Bounds from concavity in the t–J model on the chain at n = 4/5

Spin-½ electrons move on an infinite one-dimensional lattice, and the operators c are projected so that no site is doubly occupied. The bonds are j–(j+1). Each site has two bonds.

  H = Σ_bonds [−t T_ij + J(S_i·S_j − (1/4) n_i n_j)],

with T_ij = Σ_σ (c†_iσ c_jσ + h.c.), n_i = n_i↑ + n_i↓ and S_i the spin at i. Here t = 1 and J = 0.4. There are n = 4/5 electrons per site, and e is the ground-state energy per site. What do energy bounds at other values of J prove about w = ⟨∂H/∂J⟩ per site, in any ground state at J = 0.4?

Bounds on e and w are rounded outwards (lower ones down, upper ones up), and a tiny safety margin can shift even round values. Gaps come from the printed numbers.

Here w = ⟨S_i·S_j⟩ − 0.25⟨n_i n_j⟩, averaged over equivalent terms. The ground state at J = 0.4 is a trial state at any other J, so e(J) ≤ e(0.4) + (J − 0.4)w. A lower bound at a larger J therefore limits w from below, and one at a smaller J from above.

Lower bounds come from Anderson's argument. In a symmetry-averaged state equivalent terms have equal means, so one cell of H − μ Σ n_i has the same mean as any cluster operator h with the same total coefficient for each type of term. That mean is at least the lowest level of h over all particle numbers. The coefficients are optimized on the sites 0 1 2 3 4, and then on 0 1 2 3 4 5 6 7 8 9, there with T_ij and S_i·S_j allowed on further pairs, in 17 s a point. Upper bounds are from matrix-product states of bond dimension up to 56. The gap between the two is given relative to the energy that the upper bound gains over uncorrelated sites, filled at random.

At J = 0.4, with sites numbered from 1 as listed, the coefficients on five sites, at μ = 1.3, round to
  h = −0.43(T_12 + T_45)/2 − 0.57(T_23 + T_34)/2 + 0.1(S_1·S_2 + S_4·S_5)/2 + 0.3(S_2·S_3 + S_3·S_4)/2 − 0.1(n_2 n_3 + n_3 n_4)/2 − 0.33(n_1 + n_5)/2 − 0.66(n_2 + n_4)/2 − 0.31 n_3.
With 0, 1, 2, … electrons the lowest levels are about 0.00, −0.76, −1.30, −1.55, −1.621, −1.588. The proved minimum gives e ≥ −1.6214 + 1.3 × 0.8 = −0.5814.

At J = 0.8, the coefficients on five sites, at μ = 0.41, round to
  h = −0.35(T_12 + T_45)/2 − 0.65(T_23 + T_34)/2 + 0.22(S_1·S_2 + S_4·S_5)/2 + 0.58(S_2·S_3 + S_3·S_4)/2 − 0.06(n_1 n_2 + n_4 n_5)/2 − 0.14(n_2 n_3 + n_3 n_4)/2 − 0.03(n_1 + n_5)/2 − 0.25(n_2 + n_4)/2 − 0.13 n_3.
The levels are about 0.00, −0.61, −0.98, −1.088, −1.093, −0.98. The proved minimum gives e ≥ −1.0928 + 0.41 × 0.8 = −0.7648. A separate certificate, not shown, has less rounded coefficients, and its own minimum over all particle numbers gives −0.7646.

The table's other lower bounds, including all those on 10 sites, come from separate certificates that are not shown. Unless stated otherwise, what follows uses the better lower bound in each row.
J | lower bound, 5 sites | lower bound, 10 sites | upper bound | uncorrelated sites | gap
0 | −0.4001 | −0.3805 | – | – | –
0.1 | −0.4451 | −0.4233 | – | – | –
0.2 | −0.4904 | −0.4663 | −0.4584 | −0.0320 | 1.9%
0.3 | −0.5358 | −0.5095 | – | – | –
0.4 | −0.5814 | −0.5529 | −0.5437 | −0.0640 | 1.9%
0.6 | −0.6728 | −0.6402 | – | – | –
0.8 | −0.7646 | −0.7280 | −0.7163 | −0.1280 | 2.0%
1.2 | −0.9493 | −0.9053 | – | – | –
1.6 | −1.1349 | −1.0841 | – | – | –

The chords from J = 0.4 are:
  to 0: w ≤ (−0.5437 + 0.3805)/0.4 ≤ −0.408
  to 0.1: w ≤ (−0.5437 + 0.4233)/0.3 ≤ −0.401
  to 0.2: w ≤ (−0.5437 + 0.4663)/0.2 ≤ −0.387
  to 0.3: w ≤ (−0.5437 + 0.5095)/0.1 ≤ −0.342
  to 0.6: w ≥ (−0.6402 + 0.5437)/0.2 ≥ −0.483
  to 0.8: w ≥ (−0.7280 + 0.5437)/0.4 ≥ −0.461
  to 1.2: w ≥ (−0.9053 + 0.5437)/0.8 ≥ −0.452
  to 1.6: w ≥ (−1.0841 + 0.5437)/1.2 ≥ −0.451
So −0.451 ≤ w ≤ −0.408, from J = 1.6 and 0. The trial state has −0.428 (uncertified). With five sites the range is −0.493 to −0.359. The short chord to 0.6 is not the best, and over so small a step the gap 0.0092 amounts to 0.046 in w.

At J = 0.2 the best chords go to 1.2 and 0: w ≥ (−0.9053 + 0.4584) ≥ −0.447 and w ≤ (−0.4584 + 0.3805)/0.2 ≤ −0.389, against −0.424 in the trial state.
At J = 0.8 the best chords go to 1.6 and 0: w ≥ (−1.0841 + 0.7163)/0.8 ≥ −0.460 and w ≤ (−0.7163 + 0.3805)/0.8 ≤ −0.419, against −0.435 in the trial state.
These two ranges overlap, so they do not prove that w changes at all. Concavity also fills in the table: e(0.5) is at least the average of −0.5529 and −0.6402, so at least −0.5966, and at most −0.5437 + 0.1 × (−0.408) ≤ −0.5845.